Density-matrix bounds for bromine trifluoride (BrF₃) as the Br–F2 bond stretches, (4e, 4o)

The model geometry is planar C2v, with these bond lengths in Å: Br–F1 1.75; Br–F2, Br–F3 1.81. Angle: F1–Br–F2 86°. From there Br–F2 is set to r = 1.5, 1.81, 2.2, 2.6, 3.1, 3.6 and 4.5 Å, the pieces moving rigidly. At each point H is the Coulomb Hamiltonian of 4 electrons in the 4 natural orbitals of a ¹A′ CASSCF/cc-pVDZ solution, with 29 inner orbitals (21 a′, 8 a″) kept full. This finite model is defined by its integrals in double precision, and its lower bounds say nothing about the continuum.

Orbitals at 1.81 Å (Cs labels; main atomic weights):
1 (a′): σ(Br–F2); F2 2p 67%, Br 4p 22%
2 (a′): σ(Br–F1); F1 2p 66%, Br 4p 23%
3 (a′): σ*(Br–F1); Br 4p 50%, F1 2p 26%
4 (a′): σ*(Br–F2, Br–F3); Br 4p 48%, F2 2p 12%, non-valence 21%

E(r) is H's lowest singlet eigenvalue, in millihartree (mEh) from −2870.459 hartree. The correlation energy will mean its depth below the restricted Hartree–Fock solution of H that is reached from Φ, the closed-shell determinant of these orbitals with most weight in that state. How do the lower bounds hold up along this path, and do MP2 or coupled cluster fall below them?

Energy bounds are rounded outwards (lower ones down, upper ones up), and MP2, CCSD and CCSD(T) energies towards E. The bounds' gaps, and the percentages that follow, come from the printed numbers, and are rounded up where marked ≤.

⟨H⟩ is linear in the one- and two-electron density matrices (the moments), so its minimum under conditions that every state obeys is a lower bound, here certified in interval arithmetic. The minimizing moments are called the optimum. With annihilators a, occupations n = a†a and their total N, ⟨B†B⟩ ≥ 0 for any linear combination B of monomials aa (D), a†a† (Q) or a†a (G). For aaa (T1) or a†aa (T2), the three-electron terms cancel in ⟨B†B + BB†⟩ ≥ 0. The moments are spin-invariant, and obey the sum rules ⟨X(N − 4)⟩ = ⟨XS_z⟩ = 0 for X = 1 or a†a.

Full CI gives the trial state Ψ (¹A′), which is numerically exact, so the gaps below are the lower bounds' own slack.
r | natural occupations | weight of Φ | correlation energy | E ≤
1.5 Å | 1.99 1.95 0.05 0.01 | 0.97 | 51.1 | 16.150
1.81 Å | 1.96 1.94 0.06 0.03 | 0.95 | 64.0 | −64.153
2.2 Å | 1.94 1.86 0.15 0.05 | 0.90 | 89.6 | −40.179
2.6 Å | 1.95 1.61 0.39 0.05 | 0.78 | 136 | −8.907
3.1 Å | 1.95 1.28 0.72 0.05 | 0.62 | 200 | 6.358
3.6 Å | 1.95 1.09 0.91 0.05 | 0.53 | 249 | 9.525
4.5 Å | 1.95 1.01 1.00 0.05 | 0.49 | 285 | 9.967

Lower bounds, with each gap as a share of the correlation energy:
r | DQ | DQG | DQG+T1 | DQG+T1+T2
1.5 Å | 5.77 (20%) | 16.026 (0.24%) | 16.144 (0.012%) | 16.149 (≤ 0.0020%)
1.81 Å | −84.6 (32%) | −64.449 (0.46%) | −64.171 (0.028%) | −64.154 (≤ 0.0016%)
2.2 Å | −66.5 (29%) | −40.747 (0.63%) | −40.218 (0.044%) | −40.180 (≤ 0.0012%)
2.6 Å | −38.1 (21%) | −9.501 (0.44%) | −8.943 (0.026%) | −8.908 (≤ 0.00074%)
3.1 Å | −24.9 (16%) | 6.042 (0.16%) | 6.348 (0.0050%) | 6.357 (≤ 0.00050%)
3.6 Å | −23.2 (13%) | 9.344 (0.073%) | 9.523 (≤ 0.00081%) | 9.524 (≤ 0.00041%)
4.5 Å | −24.4 (12%) | 9.807 (0.056%) | 9.966 (≤ 0.00036%) | 9.966 (≤ 0.00036%)
mean seconds | 0.04 | 0.07 | 0.09 | 0.2

Next is the DQG optimum, uncertified. An eigenvalue is the least value of a condition's mean square over B with coefficients of norm 1 (– if above −10⁻⁵).
r | DQG gap | largest difference from Ψ's occupations | T1 eigenvalue | T2 eigenvalue | gap closed by T1
1.5 Å | 0.124 | 0.0001 | −0.00024 | −0.00036 | 95%
1.81 Å | 0.296 | 0.0007 | −0.00083 | −0.0013 | 94%
2.2 Å | 0.568 | 0.0014 | −0.0023 | −0.0038 | 93%
2.6 Å | 0.594 | 0.0018 | −0.0032 | −0.0055 | 94%
3.1 Å | 0.316 | 0.0021 | −0.0035 | −0.0053 | 97%
3.6 Å | 0.181 | 0.0009 | −0.0029 | −0.0040 | 99%
4.5 Å | 0.160 | 0.0005 | −0.0024 | −0.0037 | 99.4%

At 1.81 Å, Ψ has the leading weights |2200⟩ 0.952, |2020⟩ 0.019, |0211⟩ 0.0081 (digits are occupations of that point's natural orbitals, in order). The DQG optimum violates T1, for example on orbitals 1 [σ(Br–F2)], 2 [σ(Br–F1)], 3 [σ*(Br–F1)] and 4 [σ*(Br–F2, Br–F3)]. Take B₁ = a₃↑a₂↓a₂↑ and B₂ = a₄↑a₂↓a₁↑ (braces are anticommutators).
rounded mean of | Ψ | DQG
{B₁†, B₁} = n₂↑n₂↓n₃↑ + (1−n₂↑)(1−n₂↓)(1−n₃↑) = 1 − n₂↑ − n₂↓ − n₃↑ + n₂↑n₂↓ + n₂↑n₃↑ + n₂↓n₃↑ | 0.01145 | 0.01239
{B₂†, B₂} = n₁↑n₂↓n₄↑ + (1−n₁↑)(1−n₂↓)(1−n₄↑) | 0.00212 | 0.00171
{B₁†, B₂} = [n₂↓ + (1−n₂↓)]a†₂↑a†₃↑a₄↑a₁↑ = a†₂↑a†₃↑a₄↑a₁↑ | −0.00461 | −0.00499
In the last column the cross term's size exceeds the Cauchy–Schwarz limit √(0.01239×0.00171) = 0.00460. For B = B₁ + 3B₂, ⟨B†B + BB†⟩ = 0.01239 + 9×0.00171 − 6×0.00499 = −0.00216, against 0.00287 in Ψ. Alone, this 2×2 block gives E ≥ −64.402, closing 16% of the gap.

At 2.6 Å, where the DQG gap is largest in mEh, Ψ has the leading weights |2200⟩ 0.782, |2020⟩ 0.190, |0202⟩ 0.018. The DQG optimum violates T1, for example on orbitals 1 [σ(Br–F1)], 2 [mixed], 3 [σ*(Br–F2, Br–F3)] and 4 [σ*(Br–F1)]. Take B₁ = a₄↓a₃↑a₁↑ and B₂ = a₄↓a₂↑a₁↑.
rounded mean of | Ψ | DQG
{B₁†, B₁} = n₁↑n₃↑n₄↓ + (1−n₁↑)(1−n₃↑)(1−n₄↓) = 1 − n₁↑ − n₃↑ − n₄↓ + n₁↑n₃↑ + n₁↑n₄↓ + n₃↑n₄↓ | 0.0022 | 0.0019
{B₂†, B₂} = n₁↑n₂↑n₄↓ + (1−n₁↑)(1−n₂↑)(1−n₄↓) | 0.0002 | −0.0001
{B₁†, B₂} = [n₁↑n₄↓ − (1−n₁↑)(1−n₄↓)]a†₃↑a₂↑ = −(1 − n₁↑ − n₄↓)a†₃↑a₂↑ | −0.0006 | −0.0011
The last column's −0.0001 for B₂ is already impossible, and the cross term makes it worse. For B = B₁ + 2B₂, ⟨B†B + BB†⟩ = 0.0019 − 4×0.0001 − 4×0.0011 = −0.0029, against 0.0006 in Ψ. Alone, this 2×2 block gives E ≥ −9.478, closing 3.9% of the gap.

At 4.5 Å, Ψ has the leading weights |2200⟩ 0.489, |2020⟩ 0.484, |0202⟩ 0.0097. The DQG optimum violates T1, for example on orbitals 1 [σ(Br–F1)], 2, 3 [mixed] and 4 [σ*(Br–F1)]. Take B₁ = a₄↓a₃↑a₁↑ and B₂ = a₄↓a₂↑a₁↑.
rounded mean of | Ψ | DQG
{B₁†, B₁} = n₁↑n₃↑n₄↓ + (1−n₁↑)(1−n₃↑)(1−n₄↓) = 1 − n₁↑ − n₃↑ − n₄↓ + n₁↑n₃↑ + n₁↑n₄↓ + n₃↑n₄↓ | 0.0010 | 0.0010
{B₂†, B₂} = n₁↑n₂↑n₄↓ + (1−n₁↑)(1−n₂↑)(1−n₄↓) | 0.0009 | 0.0008
{B₁†, B₂} = [n₁↑n₄↓ − (1−n₁↑)(1−n₄↓)]a†₃↑a₂↑ = −(1 − n₁↑ − n₄↓)a†₃↑a₂↑ | −0.0009 | −0.0019
In the last column the cross term's size exceeds the Cauchy–Schwarz limit √(0.0010×0.0008) = 0.0009. For B = B₁ + B₂, ⟨B†B + BB†⟩ = 0.0010 + 0.0008 − 2×0.0019 = −0.0020, against 0.0001 in Ψ. Alone, this 2×2 block gives E ≥ 9.826, closing 12% of the gap.

MP2, CCSD (iterated from the CISD amplitudes) and CCSD(T) are floating-point values for the same H, on the restricted Hartree–Fock solution that Φ relaxes to. A value below a lower bound is marked with the first rung that shows it. Unmarked values lie above E.
r | HOMO–LUMO gap (hartree) | MP2 | CCSD | CCSD(T)
1.5 Å | 1.01 | 33.3 | 16.213 | 16.163
1.81 Å | 0.84 | −41.4 | −64.022 | −64.131
2.2 Å | 0.56 | −5.9 | −39.82 | −40.150
2.6 Å | 0.37 | 46.1 | −7.83 | −8.975 < DQG+T1
3.1 Å | 0.24 | 79.0 | 8.6 | 5.41 < DQG
3.6 Å | 0.17 | 69.7 | 12.7 | 7.0 < DQG
4.5 Å | 0.12 | −1.6 < DQG | 13.6 | 6.3 < DQG
CCSD(T) is below this H's exact energy at 2.6 Å, 3.1 Å, 3.6 Å and 4.5 Å, at 4.5 Å by at least 9.966 − 6.3 = 3.666 mEh (1.3% of the correlation energy). MP2 is below this H's exact energy at 4.5 Å, by at least 9.966 − (−1.6) = 11.566 mEh (4.1% of the correlation energy).

One point's lower bound and another's upper bound enclose E(4.5 Å) − E(1.81 Å), which the trial energies put at 74.12.
conditions | at least | at most | width over that
DQG | 9.807 − (−64.153) = 73.96 | 9.967 − (−64.449) = 74.416 | 0.62%
DQG+T1 | 9.966 − (−64.153) = 74.119 | 9.967 − (−64.171) = 74.138 | 0.026%
DQG+T1+T2 | 9.966 − (−64.153) = 74.119 | 9.967 − (−64.154) = 74.121 | 0.0027%
DQG proves that 1.81 Å is the lowest of these points in this orbital space, whereas DQ cannot rule out 2.2 Å.